The best shape of cluster for the Kondo lattice model on the square lattice of staggered dimers at n = 7/8

Spin-½ electrons move on an infinite two-dimensional lattice with sites A and B in each cell. Each site i also has a localized spin ½, labelled i′. Each cell's bonds, with the far end's cell offset in brackets, are of three types:
  α (dimers): A–B, with t = 1
  β (between dimers): B–A(1,0), B–A(0,1), with t = 0.7
  γ (between dimers): B–A(1,1), with t = 0.7
Each site has four bonds.

  H = −Σ_bonds t T_ij + Σ_sites J_K S_i·S_i′,

with T_ij = Σ_σ (c†_iσ c_jσ + h.c.), n_i = n_i↑ + n_i↓ and S_i the spin at i. Here J_K = −8. There are n = 7/8 electrons per site, or 7/4 per cell, and e is the ground-state energy per site.

Which of these clusters of five sites gives the highest lower bound on e? Sites are named by position, so B10 is site B of cell (1,0).
  (a) A00 B00 A01 A10 A11
  (b) B00 A01 B01 A02 A11
  (c) B00 A01 B01 A10 A11
  (d) A00 B00 A01 B01 A11

Bounds are rounded outwards (lower ones down, upper ones up), and a tiny safety margin can shift even round values. Gaps come from the printed numbers.

Averaging a ground state over the lattice's symmetries keeps its energy and gives equivalent terms equal means. All sites are equivalent. So if a cluster operator h has the same total coefficient, for each type of term, as one cell of H − μ Σ n_i, then 2e − 1.75μ = ⟨h⟩, which is at least the lowest level λ of h over all sectors of particle number and Sᶻ. Each bound has its own best μ, and a cluster's means refer to a mixture of the lowest states of h with the right density. A cell has one α bond, two β bonds and one γ bond, so with the sites numbered as listed, equal weights are:
cluster | bonds | shape | weight of a bond (α, β, γ) | of a site
(a) | α 12, β 23 24, γ 25 | star | 1, 1, 1 | 2/5
(b) | α 23, β 12 34 35, γ 15 | 4-ring, one dangling site | 1, 2/3, 1 | 2/5
(c) | α 23, β 12 14 35, γ 15 | 4-ring, one dangling site | 1, 2/3, 1 | 2/5
(d) | α 12 34, β 23 45, γ 25 | 4-ring, one dangling site | 1/2, 1, 1 | 2/5

Upper bounds come from trial states. Uncorrelated sites, filled at random so as to minimize just the on-site terms, have energy −1.75. A Fermi sea among frozen local spins in a tripled cell (a net spin of 0.27 per site, densities that differ by up to 0.37 on equivalent sites) gives e ≤ −2.2926. Separate strips holding 3/4 of the bonds, in matrix-product states of bond dimension 120, give e ≤ −2.2854. A gap is the distance from a lower bound to −2.2926, relative to the energy −1.75 + 2.2926 = 0.5426 gained over the uncorrelated sites.

Each bound is at its best μ. N lists the particle numbers in one optimal mixture, with uncertified probabilities.
cluster | equal weights | optimized weights | gap | N | seconds
(a) | −2.8199 | −2.6419 | 64% | 4 (0.625), 5 (0.375) | 5
(b) | −2.8353 | −2.7353 | 82% | 4 (0.625), 5 (0.375) | 6
(c) | −2.8668 | −2.7384 | 82% | 4 (0.625), 5 (0.375) | 6
(d) | −2.7343 | −2.6857 | 72% | 4 (0.625), 5 (0.375) | 4

Cluster (a) is best after optimization, while with equal weights (d) is best. More bonds do not settle it: (b) has 5, against 4 in (a). Reweighting helps (a) most, by 0.1780.

The weights of (c), at μ = −1.48, round to
  h = −T_23 − 0.68 T_12 − 0.08 T_14 − 0.64 T_35 − 0.7 T_15 − 3.56 S_1·S_1′ − 4.69 S_2·S_2′ − 4.66 S_3·S_3′ − 0.09 S_4·S_4′ − 3 S_5·S_5′ + 0.61 n_1 + 0.89 n_2 + 0.91 n_3 + 0.01 n_4 + 0.54 n_5.
With 0, 1, 2, … electrons the lowest levels are about 0.00, −1.79, −2.841, −2.871, −2.887, −2.887, −2.839, −1.55, 0.01, 2.52, 5.92. The proved minimum gives e ≥ [−2.8871 − 1.48 × 1.75]/2 ≥ −2.7386. A separate certificate, not shown, has less rounded coefficients, and its own minimum over all particle numbers gives −2.7384.

The weights of (d), at μ = −1.37, round to
  h = −0.36 T_12 − 0.64 T_34 − 0.85 T_23 − 0.55 T_45 − 0.7 T_25 − 0.95 S_1·S_1′ − 5.84 S_2·S_2′ − 3.59 S_3·S_3′ − 3.08 S_4·S_4′ − 2.54 S_5·S_5′ + 0.17 n_1 + 0.84 n_2 + 0.66 n_3 + 0.6 n_4 + 0.47 n_5.
The levels are about 0.00, −1.78, −2.77, −2.961, −2.974, −2.974, −2.49, −1.36, 0.004, 2.28, 5.48. The proved minimum gives e ≥ [−2.9745 − 1.37 × 1.75]/2 = −2.6860. A separate certificate with less rounded coefficients gives −2.6857.

For (a), at μ = −0.99, h is the sum over rows of the coefficient times the average of the operators.
operators | equal share | mean at equal shares (uncertified) | optimized coefficient, rounded
S_i·S_i′, total −16:
  S_1·S_1′ | 1/5 | 0.14 | −1.34
  S_2·S_2′ | 1/5 | 0.12 | −13.37
  S_3·S_3′, S_4·S_4′ | 2/5 | 0.21 | −0.86
  S_5·S_5′ | 1/5 | 0.21 | −0.43
n_i, total 1.98:
  n_1 | 1/5 | 0.67 | 0.3
  n_2 | 1/5 | 0.91 | 1.38
  n_3, n_4 | 2/5 | 0.93 | 0.2
  n_5 | 1/5 | 0.93 | 0.1
The terms that leave no choice add −T_12 − 1.4(T_23 + T_24)/2 − 0.7 T_25.
The levels are about 0.00, −2.84, −3.546, −3.550, −3.553, −3.550, −3.35, −3.14, −2.74, −1.27, 3.96. The proved minimum gives e ≥ [−3.5527 − 0.99 × 1.75]/2 = −2.6426. A separate certificate with less rounded coefficients gives −2.6419. Equal weights let ⟨n_5⟩ exceed ⟨n_1⟩ by 0.26, and the optimum brings both to about 0.88.

The gap 0.3493 of (a) splits among the terms of H by the difference of their uncertified means:
term | coefficient per site | mean in the bound | in the best trial state | part of the gap
T_ij on α bonds | −0.5 | 0.9438 | 0.6591 | 0.142
T_ij on β bonds | −0.7 | 0.6932 | 0.4375 | 0.179
T_ij on γ bonds | −0.35 | 0.6931 | 0.4290 | 0.092
S_i·S_i′ | −8 | 0.1803 | 0.1883 | −0.064

Two shapes can share H, each adding its own λ. Pairing (a) with (d) gains nothing at this precision. No other pair was tried.

Result: −2.6419 ≤ e ≤ −2.2926, a gap of 64%. The lower bound comes from the separate certificate for cluster (a).

With J_K set to zero, the optimized bounds become (a) −1.5593, (b) −1.6626, (c) −1.6626 and (d) −1.5849, so the lead is unchanged.